16 free fermions in a floor plan of seven rectangles

· A B ·
· C D E
F G · ·

The lettered columns are 3, 1, 1 and 3 wide, and the rows, from the top, 3, 1 and 2 high. Spinless fermions fill the lowest 16 levels λₙ of the continuum −∇² in their union, which has hard walls. Bound each level and the total energy. How evenly do they spread?

Bounds are rounded outwards (lower ones down, upper ones up). Gaps and percentages come from the printed bounds.

With area 19, the Li–Yau bound on the sum is 2π×16²/19 ≥ 84.65. Cutting the region into rectangles, and freeing each side that isn't entirely wall, lowers every level. A rectangle's levels are π² times the sum of (half-waves/length)² along x and y:

piece | size | hard on | levels/π²
AB | 2×3 | left, right, top | (1/2)² + (1/6)² = 5/18; (1/2)² + (1/2)² = 1/2; (1/2)² + (5/6)² = 17/18; 1 + (1/6)² = 37/36; 1 + (1/2)² = 5/4; too high: (1/2)² + (7/6)² = 29/18
C | 1×1 | left | (1/2)² + 0 = 1/4; (1/2)² + 1 = 5/4; too high: (3/2)² + 0 = 9/4
D | 1×1 | bottom | 0 + (1/2)² = 1/4; 1 + (1/2)² = 5/4; too high: 0 + (3/2)² = 9/4
E | 3×1 | right, bottom, top | (1/6)² + 1 = 37/36; (1/2)² + 1 = 5/4; too high: (5/6)² + 1 = 61/36
F | 3×2 | left, bottom, top | (1/6)² + (1/2)² = 5/18; (1/2)² + (1/2)² = 1/2; (5/6)² + (1/2)² = 17/18; (1/6)² + 1 = 37/36; (1/2)² + 1 = 5/4; too high: (7/6)² + (1/2)² = 29/18
G | 1×2 | right, bottom | (1/2)² + (1/4)² = 5/16; (1/2)² + (3/4)² = 13/16; too high: (1/2)² + (5/4)² = 29/16

Hard partitions raise every level:

piece | size | levels/π²
ABCD | 2×4 | (1/2)² + (1/4)² = 5/16; (1/2)² + (1/2)² = 1/2; (1/2)² + (3/4)² = 13/16; 1 + (1/4)² = 17/16; (1/2)² + 1 = 5/4; 1 + (1/2)² = 5/4; 1 + (3/4)² = 25/16; too high: (1/2)² + (5/4)² = 29/16
E | 3×1 | (1/3)² + 1 = 10/9; (2/3)² + 1 = 13/9; too high: 1 + 1 = 2
FG | 4×2 | (1/4)² + (1/2)² = 5/16; (1/2)² + (1/2)² = 1/2; (3/4)² + (1/2)² = 13/16; (1/4)² + 1 = 17/16; (1/2)² + 1 = 5/4; 1 + (1/2)² = 5/4; (3/4)² + 1 = 25/16; too high: (5/4)² + (1/2)² = 29/16

Crouzeix–Raviart levels μₙ on triangles of diameter at most h give 1/λₙ ≤ 1/μₙ + (0.1893h)² (Liu). This proves λ₁₈ ≥ 17.1, which lets the Lehmann–Goerisch method turn 17 piecewise polynomial Ritz functions into lower bounds. Level by level, there are four lower bounds and two upper ones:

n | ≥ cut | ≥ enclosing 8×6 box | ≥ Liu | ≥ Lehmann | ≤ Ritz | ≤ partitioned
1 | 2.46 | 0.42 | 2.97 | 2.99503 | 2.99505 | 3.09
2 | 2.46 | 0.89 | 3.05 | 3.06342 | 3.06343 | 3.09
3 | 2.74 | 1.25 | 4.59 | 4.63122 | 4.63124 | 4.94
4 | 2.74 | 1.66 | 4.84 | 4.87241 | 4.87243 | 4.94
5 | 3.08 | 1.71 | 7.32 | 7.40320 | 7.40323 | 8.02
6 | 4.93 | 2.48 | 7.83 | 7.90458 | 7.90461 | 8.02
7 | 4.93 | 2.62 | 9.38 | 9.52380 | 9.52390 | 10.49
8 | 8.01 | 2.74 | 10.10 | 10.22586 | 10.22593 | 10.49
9 | 9.32 | 3.08 | 10.60 | 10.71582 | 10.71584 | 10.97
10 | 9.32 | 3.56 | 10.92 | 11.06299 | 11.06306 | 12.34
11 | 10.14 | 3.85 | 11.39 | 11.52873 | 11.52879 | 12.34
12 | 10.14 | 4.12 | 12.11 | 12.26799 | 12.26812 | 12.34
13 | 10.14 | 4.54 | 12.18 | 12.33395 | 12.33402 | 12.34
14 | 12.33 | 4.93 | 13.16 | 13.32536 | 13.32548 | 14.26
15 | 12.33 | 4.95 | 14.09 | 14.29257 | 14.29272 | 15.43
16 | 12.33 | 5.00 | 14.87 | 15.08713 | 15.08751 | 15.43

Below, bracketing sums the cut and partitioned columns, and the finer Liu row and the last row sum theirs. The other rows are separate runs. Rows with a polynomial degree use Lehmann–Goerisch and Ritz, on meshes that are plain or graded towards the re-entrant corners. Liu's totals are compared with the last upper bound.

method | size | total ≥ | total ≤ | gap/upper | time
bracketing | 6 and 3 pieces | 117 | 159 | 26% | –
Liu, h = 0.56 | 518 edges | 128.8 | – | 15% | 60 ms
Liu, h = 0.14 | 8696 edges | 149.4 | – | 1.2% | 1.1 s
degree 2 | 151 functions | no bound, as Ritz value 17 is 18.27 | 159.0 | – | 10 ms
degree 3 | 364 functions | 146.6 | 151.8 | 3.4% | 30 ms
degree 3, graded | 706 functions | 149.6 | 151.5 | 1.3% | 40 ms
degree 5, graded | 3006 functions | 151.2340 | 151.2354 | 0.00093% | 0.2 s

A uniform gas would have 0.842 particles per unit area. The trial determinant has these densities, uncertified and rounded one by one:

   · 0.87 0.87    ·
   · 0.91 0.92 0.69
0.87 0.82    ·    ·